Glauber dynamics of a lattice gas on the anisotropic honeycomb lattice

Every site of the anisotropic honeycomb lattice (each site has 2 zigzag bonds and 1 vertical bond) has a particle (●) or none (○). A configuration's weight has a factor 3 per zigzag bond with both ends occupied, 2 per vertical bond with both ends occupied and 1/8 per particle. At rate 1 each site is redrawn given the rest. Bound the generator's least nonzero decay rate Δ, for all large periodic systems whose sides are multiples of 6 cells.

All bounds and ranges are rounded outwards (lower limits down, upper ones up). The percentage width comes from the printed bounds.

Dobrushin's bound. A one-site difference between two coupled copies heals at rate 1. It spreads to a neighbour no faster than its influence, the total variation by which it changes that neighbour's law. So Δ ≥ 1 − Σ influence. Throughout, outside neighbours are treated as independent, even if shared or adjacent, which only adds cases. A site's law, as one neighbour (the partner) changes, with one row for each value of its odds:
other neighbours | odds ●:○ without the partner | P(●) if the partner is ●, ○ | influence
zigzag bond:
zigzag ●, vertical ● | 3:4 | 9/13, 3/7 | 24/91
zigzag ●, vertical ○ | 3:8 | 9/17, 3/11 | 48/187
zigzag ○, vertical ● | 1:4 | 3/7, 1/5 | 8/35
zigzag ○, vertical ○ | 1:8 | 3/11, 1/9 | 16/99
vertical bond:
zigzag ●● | 9:8 | 9/13, 9/17 | 36/221
zigzag ●○ | 3:8 | 3/7, 3/11 | 12/77
zigzag ○○ | 1:8 | 1/5, 1/9 | 4/45
Here 1 − (2·24/91 + 1·36/221) gives Δ ≥ 0.309.

Pairs. Minus the generator is a sum H of projectors hₓ = 1 − (conditional average over site x), which commute unless adjacent, so H² ≥ H + Σ{h,h′} over bonds. Also {h,h′} ≥ −c(h + h′), with c the two sites' maximal correlation given the rest. The largest distinct values:
bond | their odds without each other | joint weights | c²
zigzag | 3:4, 3:4 | [[27,12], [12,16]] | 288²/(39·28·39·28) = 576/8281
vertical | 9:8, 9:8 | [[81,36], [36,32]] | 1296²/(117·68·117·68) = 1296/48841
So the largest c on each bond equals the largest influence, and this gains nothing on Dobrushin.

The coefficient of h may depend on the other sites, which h leaves alone. An exact check shows {h,h′} + ah + a′h′ ≥ 0 with these a, listed by the site's odds without its partner, for partner ●, ○:
zigzag bond: 3:4 → 0.23, 0.34; 3:8 → 0.19, 0.32; 1:4 → 0.17, 0.27; 1:8 → 0.09, 0.25
vertical bond: 9:8 → 0.16, 0.23; 3:8 → 0.1, 0.2; 1:8 → 0.06, 0.1
Over its bonds, a site's a add up to 2·0.23 + 0.16 = 0.62 amid zigzag ●●, vertical ●; 2·0.19 + 0.23 = 0.61 amid zigzag ●●, vertical ○; 0.34 + 0.17 + 0.1 = 0.61 amid zigzag ●○, vertical ●; 0.32 + 0.09 + 0.2 = 0.61 amid zigzag ●○, vertical ○; 2·0.27 + 0.06 = 0.6 amid zigzag ○○, vertical ●; 2·0.25 + 0.1 = 0.6 amid zigzag ○○, vertical ○. The largest possible sum is 0.62, so Δ ≥ 0.38.

Clusters. A semidefinite program shares the products in H² among the bonds and the connected sets of k sites, so that each set's Σb{h,h′} + Σah is ≥ 0 for every boundary. Then Δ ≥ 1 − Σa, summed over the sets that contain a site.
k | shapes | boundary cases | Δ ≥ (each a constant) | Δ ≥ (each a depends on the neighbours) | unknowns in the latter | seconds
2 | 2 | 16 | 0.309 | 0.408 | 14 | 0.02
3 | 2 | 60 | 0.327 | 0.440 | 55 | 0.07
4 | 5 | 187 | 0.352 | 0.472 | 132 | 1
5 | 8 | 698 | 0.368 | 0.476 | 345 | 30
Without the positive products of non-neighbours, k = 5 gives 0.420.

Upper bound. Δ ≤ ⟨H²⟩/⟨H⟩ for any test function. Take Σεₓuₓ, with u = 1, 0 on ●, ○ and ε of one sign. With dₓ = hₓuₓ, the ratio is 1 + 2Σ_bonds Re(ε*ε′)⟨dd′⟩/Σ_sites |ε|²⟨d²⟩. Each average lies between its extremes over all boundary conditions of a surrounding patch:
patch | ⟨d²⟩ | ⟨dd′⟩ zigzag | ⟨dd′⟩ vertical | Δ ≤
6 sites (0.01 s) | 0.135 to 0.196 | −0.0456 to −0.025 | −0.0281 to −0.0145 | 0.671
10 sites (0.02 s) | 0.142 to 0.174 | −0.0398 to −0.0263 | −0.024 to −0.0154 | 0.610
14 sites (0.04 s) | 0.144 to 0.161 | −0.0338 to −0.0277 | −0.0206 to −0.0162 | 0.556
20 sites (0.6 s) | 0.146 to 0.155 | −0.0314 to −0.0281 | −0.0188 to −0.0166 | 0.531
Per cell, the last is 1 + (−4·0.0281 − 2·0.0166)/(2·0.155). So 0.476 ≤ Δ ≤ 0.531, a width of 10% of the upper bound.